Weighted clusters for the spin-1/2 ring-exchange model on the square-hexagon-dodecagon lattice with the diameters of its hexagons, J = (1, 1, 1, 1), K = 0.5

Spins 1/2 sit on the infinite square-hexagon-dodecagon lattice with the diameters of its hexagons. Its 2D cell has twelve sites (A1 to A12), and A8(0,1) is A8 shifted by (0,1) cells. Each cell's 24 bonds form four symmetry classes:
class 1, J₁ = 1: A1–A12, A2–A7, A3–A11, A4–A5, A6–A10, A8–A9 (making dimers)
class 2, J₂ = 1: A1–A8(0,1), A2–A4, A3–A6(1,0), A5–A7, A9–A12(0,−1), A10–A11(−1,0) (making dimers)
class 3, J₃ = 1: A1–A2, A3–A7, A4–A10, A5–A9, A6–A8, A11–A12 (making dimers)
class 4, J₄ = 1: A1–A3, A2–A11, A4–A8, A5–A6, A7–A12, A9–A10 (diameters, making dimers)
H = Σ J Sᵢ·Sⱼ + K Σ R counts each bond once, with K = 0.5 and ħ = 1. Each cell has a term R on the rings A1–A2–A11–A3, A1–A3–A7–A12, A2–A7–A12–A11, A4–A5–A6–A8, A4–A8–A9–A10 and A5–A6–A10–A9. It is the cyclic permutation of the four spins plus its inverse. Bound the ground-state energy per site, e.

Bounds are rounded outwards (lower ones down, upper ones up). Unless stated otherwise, gaps and percentages come from the printed numbers.

Let c₁, c₂, c₃, c₄ be the means of ⟨S·S⟩ over each class and r that of ⟨R⟩ over the rings. Then e = 0.5 c₁ + 0.5 c₂ + 0.5 c₃ + 0.5 c₄ + 0.25 r. One bond has S·S = −3/4, 1/4 at total spin 0, 1, with levels −0.75, 0.25. R lies between −2 and 2. Term by term, e ≥ −2 × 0.75 − (1/2) × 1 = −2.0000.

Any state bounds e from above. These repeat a unit along the given cell vectors, perhaps with commuting or disjoint gates on top, so that interval arithmetic can evaluate them on the infinite lattice.
optimized unit | repeated by | e ≤
twelve unentangled spins | (1,0) (0,1) | −0.5 + 10⁻⁶
one 12-site cluster | (1,0) (0,1) | −0.8012
two 12-site clusters joined by four 4-site gates | (1,0) (1,−2) | −0.8099

For Anderson's cluster bound, spread one cell's total couplings, 6 for c₁, 6 for c₂, 6 for c₃, 6 for c₄ and 3 for r, over the matching terms in a cluster, to make an operator W. Averaged over its symmetry copies, ⟨W⟩ = 12e in the ground state, so e ≥ λ/12 for its lowest eigenvalue λ. The weights can be tuned, and other terms added with weights that cancel over equivalent places, since neither changes that average. These are six of 49 clusters tried with tuned weights, each the best trade-off of bound and simplicity in its size range, except II, picked as a weaker contrast:
I, A1 with its four neighbours and two further sites: A1, A12, A2, A8(0,1), A3, A11, A7
II, a square with four of its eight neighbours: A1, A12, A9(0,1), A8(0,1), A3, A7, A4(0,1), A10(0,1)
III, A1 with its four neighbours and four further sites: A1, A12, A2, A8(0,1), A3, A11, A7, A9(0,1), A6(1,0)
IV, a square with four of its six neighbours and two further sites: A1, A2, A7, A3, A11, A12, A6(1,0), A8(0,1), A9(0,1), A10(1,0)
V, A1 with its four neighbours and eight further sites: A1, A12, A2, A8(0,1), A3, A11, A7, A9(0,1), A6(0,1), A4, A4(0,1), A5(0,1), A10(0,1)
VI, a square with its eight neighbours and four further sites: A1, A12, A9(0,1), A8(0,1), A2, A11, A5(0,1), A6(0,1), A3, A7, A4(0,1), A10(0,1), A4, A7(0,1), A10(1,0), A3(−1,1)

The table has certified lower bounds on e, with the number of free weights in brackets. The gap is from a row's best bound to the best trial state's energy, relative to 0.8724, that state's depth below the infinite-temperature energy 0.0625.
cluster | sites | bonds by class | equal weights | tuned weights | added pair terms | added four-site terms | gap | seconds
I | 7 | 3+1+3+3 | −0.9737 | −0.8682 (8) | −0.8648 (13) | −0.8578 (46) | 5.5% | 0.2
II | 8 | 2+2+2+4 | −1.0251 | none free | none free | none free | 25% | 0.1
III | 9 | 4+3+3+3 | −0.9111 | −0.8527 (11) | −0.8478 (26) | not run | 4.3% | 0.3
IV | 10 | 5+4+3+3 | −0.9338 | −0.8502 (6) | −0.8455 (13) | −0.8442 (106) | 3.9% | 1
V | 13 | 6+3+6+6 | −0.8839 | −0.8381 (22) | −0.8347 (61) | not run | 2.8% | 19
VI | 16 | 6+6+6+6 | −0.8487 | −0.8339 (5) | −0.8316 (12) | not run | 2.5% | 25
On VI, tuned weights close 38% of the gap from −0.8487 and added pair terms 5.9%. The 7 sites of I beat the 8 of II by 0.1673.

Number the sites of VI from 1 to 16. Each row's terms share its weight evenly.
for | terms | equal weight | mean in a ground state of that W | tuned weight
c₁ | 1–2, 3–4 | 2 | −0.281 | 4.1
c₁ | 5–10, 6–9, 7–11, 8–12 | 4 | −0.310 | 1.9
c₂ | 1–4, 2–3 | 2 | −0.196 | 3.9
c₂ | 5–13, 6–15, 7–14, 8–16 | 4 | −0.329 | 2.1
c₃ | 1–5, 2–6, 3–7, 4–8 | 4 | −0.297 | 5.4
c₃ | 9–10, 11–12 | 2 | −0.357 | 0.6
c₄ | 1–9, 2–10, 3–12, 4–11 | 4 | −0.161 | 4.2
c₄ | 5–6, 7–8 | 2 | −0.096 | 1.8
r | 1–9–10–2, 11–4–3–12 | 1 | −1.434 | 1.1
r | 1–5–6–9, 5–10–2–6, 7–8–12–3, 11–7–8–4 | 2 | −1.251 | 1.9
Equal weights let c₂ be −0.329 on 5–13 but −0.196 on the equivalent 1–4. Tuning gives these two terms the weights 0.53 and 2.0, and both means become −0.198 in a mixture of the tuned W's lowest states. For total Sᶻ = 0, 1, 2, 3, 4, W's lowest levels are −10.0066, −9.9883, −9.9668, −9.3902, −8.7962, and no other sector goes below the least of them. With these rounded weights, interval Cholesky factorization proves W ≥ −10.0067, so e ≥ −0.8339.

That optimum still tells apart operators that the lattice makes equivalent. Added terms equalize the sets (a), (b) and (c) in turn, each the best of up to four tried, using four of the seven further free weights.
set | added terms | mean just before its turn | weight
(a) | S·S on 1–6, 2–5, 3–8, 4–7 | 0.042 | 1.8
(a) | S·S on 1–10, 2–9, 3–11, 4–12 | 0.047 | 1.4
(a) | S·S on 5–9, 6–10, 7–12, 8–11 | 0.039 | −3.2
(b) | S·S on 1–3, 2–4 | 0.107 | −0.5
(b) | S·S on 9–15, 10–13, 11–14, 12–16 | 0.130 | 0.5
(c) | S·S on 1–7, 2–8, 3–5, 4–6 | −0.047 | 0.3
(c) | S·S on 9–13, 10–15, 11–16, 12–14 | −0.075 | −0.3
The ten earlier weights are now 4.6, 1.4, 4, 2, 5.8, 0.2, 4.9, 1.1, 1.3, 1.7. With this rounding, W ≥ −9.9860, so e ≥ −0.8322, a gain of 0.0017. With unrounded weights, the three steps bring 40%, 43% and 17% of the gain. The table's −0.8316 comes from a separate certificate, with all twelve free weights tuned to seven decimals.

The best lower bound is the table's entry for VI with added pair terms, whose certificate isn't printed. So −0.8316 ≤ e ≤ −0.8099, which is 0.3099 to 0.3316 below the unentangled state's −0.5. Diagonalizing 12 sites with periods (1,0) (0,1) gives an uncertified −0.8208.
uncertified mean | optimum of cluster VI | best trial state | difference × coefficient in e
c₁ | −0.3383 | −0.3679 | −0.0148
c₂ | −0.1912 | −0.0873 | 0.0520
c₃ | −0.3079 | −0.3105 | −0.0013
c₄ | −0.1146 | −0.0879 | 0.0134
r | −1.4221 | −1.5324 | −0.0276
The last column adds up to 0.0217, which is cluster VI's gap.

Retuning cluster V, without added terms, at other values of K gives these bounds, beside some of its uncertified means:
K | e ≥ | r
−0.1 | −0.7394 | 0.60
0.1 | −0.7071 | 0.04
0.3 | −0.7345 | −0.62
0.7 | −1.0003 | −1.75
0.9 | −1.1815 | −1.86
1.3 | −1.5626 | −1.94
Used as a trial state at another K, the original ground state has energy e + (0.5 r)(K − 0.5), which can't be below that row's bound. Since e ≤ −0.8099, K = 0.9 gives r ≥ (−1.1815 + 0.8099)/0.2 ≥ −1.858 and K = 0.3 gives r ≤ (−0.7345 + 0.8099)/(−0.1) ≤ −0.754.